Positive kernels for the spin-½ chain with Heisenberg couplings 1/r² and short-range Heisenberg bonds

Each site n ∈ ℤ has a spin Sₙ of length ½ (ħ = 1), and

H = Σₙ Σᵣ J(r) Sₙ·Sₙ₊ᵣ + Σₙ [0.5 Sₙ·Sₙ₊₁],

with J(r) = 1/r² for every r ≥ 1. Bound the ground-state energy per site, e, with no cut-off on the range.

Bounds are rounded outwards (lower ones down, upper ones up), and each term of a lower bound, such as the self-energy, is rounded down. Gaps and percentages come from the printed numbers.

For a block of ℓ adjacent spins with total spin T, let Q(ℓ) = T² ≥ 0. Summed over positions, it holds each pair at distance r < ℓ with weight 2(ℓ − r), and each Sₙ² with weight ℓ. Since J = 1, 1/4, 1/9, 1/16, 1/25, 1/36, … is convex, the numbers a(ℓ) = [J(ℓ − 1) − 2J(ℓ) + J(ℓ + 1)]/2 are positive: a(4) = 47/3600, a(5) = 37/7200, a(6) ≈ 0.00243, a(7) ≈ 0.00129, …. Per site, the sum of a(ℓ)Q(ℓ) over ℓ ≥ 4 is ½G(0) Sₙ² + Σᵣ G(r) Sₙ·Sₙ₊ᵣ, where G equals J for r ≥ 3 and continues inwards along a straight line, G(2) = 23/144, G(1) = 5/24 and G(0) = 37/144. G is called a positive kernel because this operator is nonnegative. Odd blocks have half-integer spin and Q ≥ 3/4, so it is even at least (3/4)[a(5) + a(7) + …] ≥ 0.0055.

Taking that operator out of H leaves J − G = 19/24 at r = 1 and 13/144 at r = 2, the short-range terms, and the self-energy −(37/288) Sₙ² = −37/384. Apart from that constant, this is the sum of the translates of

K = (31/48) (S₁·S₂ + S₂·S₃) + (13/144) S₁·S₃,

and so at least K's lowest level per site. The sectors of K begin at −359/576 ≈ −0.6233 for total spin ½ (2 multiplets) and 199/576 ≈ 0.345 for 3/2 (1). So e ≥ −0.6233 − 0.0964 + 0.0055 = −0.7142.

A matrix-product state of bond dimension 24, with blocks of over 49 spins bounded piecewise by Cauchy–Schwarz, gives e ≤ −0.632. It has ⟨Q(4)⟩ = 0.76, ⟨Q(5)⟩ = 0.88, ⟨Q(6)⟩ = 0.84, ⟨Q(7)⟩ = 0.93 and ⟨Q(12)⟩ = 0.97. Its Σ a(ℓ)[⟨Q(ℓ)⟩ − min Q(ℓ)] over 4 ≤ ℓ ≤ 49 is 0.0145, which is 18% of the gap from −0.632 down to −0.7142.

Using only blocks with ℓ ≥ 6 gives G(0), …, G(4) ≈ 0.1011, 0.0889, 0.0767, 0.0644, 0.0522, so J − G ≈ 0.9111, 0.1733, 0.0467, 0.0103. Sharing each remaining term unevenly among its copies on five spins gives

K = 0.25 S₁·S₂ + 0.45555 S₂·S₃ + 0.45555 S₃·S₄ + 0.25 S₄·S₅ + 0.1733 S₂·S₄ + 0.02335 S₁·S₄ + 0.02335 S₂·S₅ + 0.0103 S₁·S₅.

The sectors of K begin at −0.63401 for total spin ½, −0.338 for 3/2 and 0.41035 for 5/2. So e ≥ −0.6341 − 0.0380 (self-energy) + 0.0016 (odd blocks) − 0.0001 (rounding of the couplings) = −0.6706.

Below, couplings that fit in a cluster are bounded by minimizing over density matrices with equal left and right marginals. The longer ones are each set to their least value, −0.75 J(r), or absorbed in a kernel that equals J at those distances. It is the straight line, or an optimized one that may hold any squares of weighted sums of 25 adjacent spins and reweight the odd blocks. A gap is the distance to −0.632 as a fraction of |e| ≈ 0.632.

spins | ΣJ beyond the cluster | bond by bond | gap | straight line | gap | optimized | gap | its time
3 | 0.39 | −0.984 | 56% | −0.7141 | 13% | −0.713 | 13% | 0.07 s
4 | 0.28 | −0.956 | 51% | −0.7141 | 13% | −0.713 | 13% | 0.08 s
5 | 0.22 | −0.828 | 31% | −0.669 | 5.9% | −0.668 | 5.7% | 0.1 s
6 | 0.18 | −0.817 | 29% | −0.669 | 5.9% | −0.668 | 5.7% | 0.1 s
7 | 0.15 | −0.765 | 21% | −0.653 | 3.3% | −0.653 | 3.3% | 0.4 s
8 | 0.13 | −0.759 | 20% | −0.653 | 3.3% | −0.653 | 3.3% | 0.3 s
9 | 0.12 | −0.732 | 16% | −0.646 | 2.2% | −0.646 | 2.2% | 0.8 s
10 | 0.11 | −0.729 | 15% | −0.646 | 2.2% | −0.646 | 2.2% | 7 s

Altogether −0.646 ≤ e ≤ −0.632. The lower bound comes from the table's optimized entry for ten spins, by a separate certificate that is not printed. On ten spins the optimized kernel leaves a gap of 0.014, 6.9 times smaller than the 0.097 from bounding far bonds one by one. The kernels there, and the uncertified means of Sₙ·Sₙ₊ᵣ, are:

r | J | straight-line G | optimized G | mean with the optimized G | in the trial state
0 | – | 0.027 | 0.032 | – | –
1 | 1.0 | 0.026 | 0.031 | −0.451 | −0.443
2 | 0.25 | 0.024 | 0.029 | 0.184 | 0.175
3 | 0.11 | 0.022 | 0.027 | −0.163 | −0.140
4 | 0.063 | 0.020 | 0.025 | 0.121 | 0.095
5 | 0.040 | 0.019 | 0.023 | −0.131 | −0.084
6 | 0.028 | 0.017 | 0.020 | 0.121 | 0.065
7 | 0.020 | 0.015 | 0.017 | −0.163 | −0.060
8 | 0.016 | 0.013 | 0.015 | 0.184 | 0.050
9 | 0.012 | 0.012 | 0.012 | −0.451 | −0.046